Jaynes–Cummings–Hubbard model on the pyrochlore lattice at filling 1/2

Each site of the infinite pyrochlore lattice (corner-sharing tetrahedra) holds any number of photons a, and one two-level atom with lowering operator σ, so that n = a†a + σ†σ counts excitations. A site has 6 neighbours.
H = −Σ_⟨ij⟩ K_ij + Σ u_i, with K_ij = a_i†a_j + h.c. and u = −10σ†σ − 20(a†σ + σ†a).
Bound e, the lowest energy per site at mean density ⟨n⟩ = 1/2.

Bounds and percentage ranges are rounded outwards (lower ends down, upper ends up), and the tail's coefficients down. Gaps and other percentages come from the printed numbers.

Anderson's bound writes H as a sum of overlapping cluster Hamiltonians h, each at least its lowest level. A chemical potential handles the density: replacing u by v = u + 26n shifts e by 13. Each h conserves N = Σ n, so small N can be diagonalized (levels at or near the minimum are rounded down, to certified floors). For the tail of large N, h is bounded by a sum of one-site floors, since ±K_ij ≤ n_i + n_j, and a tangent to the lower polariton, −5 − √(25 + 400n), gives u ≥ −392/23 − (200/23)n.
A bond has h = −K₁₂ + (1/6)(v₁ + v₂). On |σ, σ⟩, |a, σ⟩, |a, a⟩, |aσ, 0⟩, |a², 0⟩ (symmetrized) it is [16/3, −(10/3)√2, 0, 0, 0; −(10/3)√2, 7, −(10/3)√2, −1, 0; 0, −(10/3)√2, 26/3, 0, −2; 0, −1, 0, 7, −(10/3)√2; 0, 0, −2, −(10/3)√2, 26/3]. For N = 0…2 the lowest levels are 0, −0.35, −0.207. For whole n the floor is (130/69)n − 196/69 ≥ 1.8n − 196/69 on each end, so h ≥ 1.8N − 392/69, which is at least −0.2812 from N = 3 on. So e ≥ −13 + 3 × (−0.35) ≥ −14.050.

For the star of bonds around a site, let h be 0.5u + 13.1n at the centre, plus the mean of 0.5u + 13.2n − 3K over its 6 neighbours. For N = 0…6 the lowest levels are 0, −0.349, −0.487, −0.5427, −0.531, −0.452, −0.287, and none is below 0.054 from there to N = 17. For whole n the floor is 5.7521n − 196/23 ≥ 0.96n − 196/23 on the centre and (673/690)n − 98/69 ≥ 0.96n − 98/69 on each of 6 tips, so h ≥ 0.96N − 392/23, which is at least 0.2365 from N = 18 on. The stars add up to H with u replaced by u + 26.3n, so e ≥ −13.15 − 0.5427 ≥ −13.693.

Trial states bound e from above. The best Gutzwiller product of one-site states that was found has probabilities P(0), P(1), … ≈ 0.511, 0.479, 0.010, <0.001, … with |⟨a⟩| = 0.41 and |⟨σ⟩| = 0.41. From its unrounded amplitudes, on-site energy −12.5746 and hopping −0.9981 give e ≤ −13.572. Products of clusters of 2 sites, holding 1/6 of the bonds, give −13.577. Those of 3 sites, holding 1/3 of the bonds, give −13.583. Those of 4 sites, holding 1/2 of the bonds, give −13.591.

In the table, a cluster's bonds first have equal weights within a class, each with its share of its ends. Then each u, n and bond gets its own weight. The chemical potential is optimized for every entry. Sectors up to the listed N are certified one by one, on symmetric states, which hold the lowest level by Perron–Frobenius. A star's rim is the bonds among its tips. A 4-clique is four mutually bonded sites. Gaps from the reweighted bounds to −13.591 are relative to T = 1.01, the size of the hopping energy in the cluster product.
clusters | sites | N ≤ | states in the largest sector | e ≥ (equal) | e ≥ (reweighted) | gap | seconds
bonds | 2 | 18 | 37 | −14.050 | −14.050 | 45% | 0.09
pairs of adjacent bonds | 3 | 5 | 56 | −13.808 | −13.807 | 21% | 0.2
triangles | 3 | 5 | 22 | −13.787 | −13.787 | 19% | 0.1
4-cliques | 4 | 6 | 48 | −13.781 | −13.781 | 19% | 0.1
stars | 7 | 21 | 56246 | −13.686 | −13.686 | 9.4% | 17
stars with their rims | 7 | 15 | 52272 | −13.698 | −13.683 | 9.1% | 28

Once averaged over the lattice's symmetries, a state has the same ⟨n⟩, ⟨u⟩ and ⟨K⟩ throughout each class, and reweighting exploits that. The optimum of the equally weighted stars with their rims has these uncertified averages:
part | averages | its best share of the class's u or K
α: 1 site of degree 6 | ⟨n⟩ = 0.49, ⟨u⟩ = −12.36 | 0.43
β: 6 sites of degree 3 | ⟨n⟩ = 0.50, ⟨u⟩ = −12.67 | 0.57
6 bonds α–β | ⟨K⟩ = 0.35 | 0.86
6 bonds β–β | ⟨K⟩ = 0.38 | 0.14
After reweighting, ⟨u⟩ = −12.59 on sites and ⟨K⟩ = 0.37 on bonds. Leaving the weights of n, of u or of the bonds unoptimized gives −13.693, −13.693 or −13.698. With all weights free, also making equivalent sites agree on every P(n) up to n = 4 adds nothing visible. At the reweighted optimum (−13.683) the 7-site cluster has N = 3 and 4 with weights 0.50 and 0.50, and P(n) ≈ 0.509, 0.482, 0.009, <0.001, … on a site of degree 6, against 0.510, 0.480, 0.010, <0.001, … in the cluster product. Thus −13.683 ≤ e ≤ −13.591, and the Gutzwiller bound is too high by 1.8% to 11% of T.

With the hopping scaled by s, using reweighted 4-cliques:
s | e ≥ | Gutzwiller e ≤
1/4 | −13.011 | −12.960
1/2 | −13.242 | −13.136
3/4 | −13.499 | −13.339
5/4 | −14.088 | −13.838
3/2 | −14.418 | −14.137
2 | −15.145 | −14.829
As e is concave in s, the true hopping energy at s = 1 is at least (−15.145 + 13.591)/1 = −1.554 and at most (−13.591 + 13.011)/0.75 < −0.773.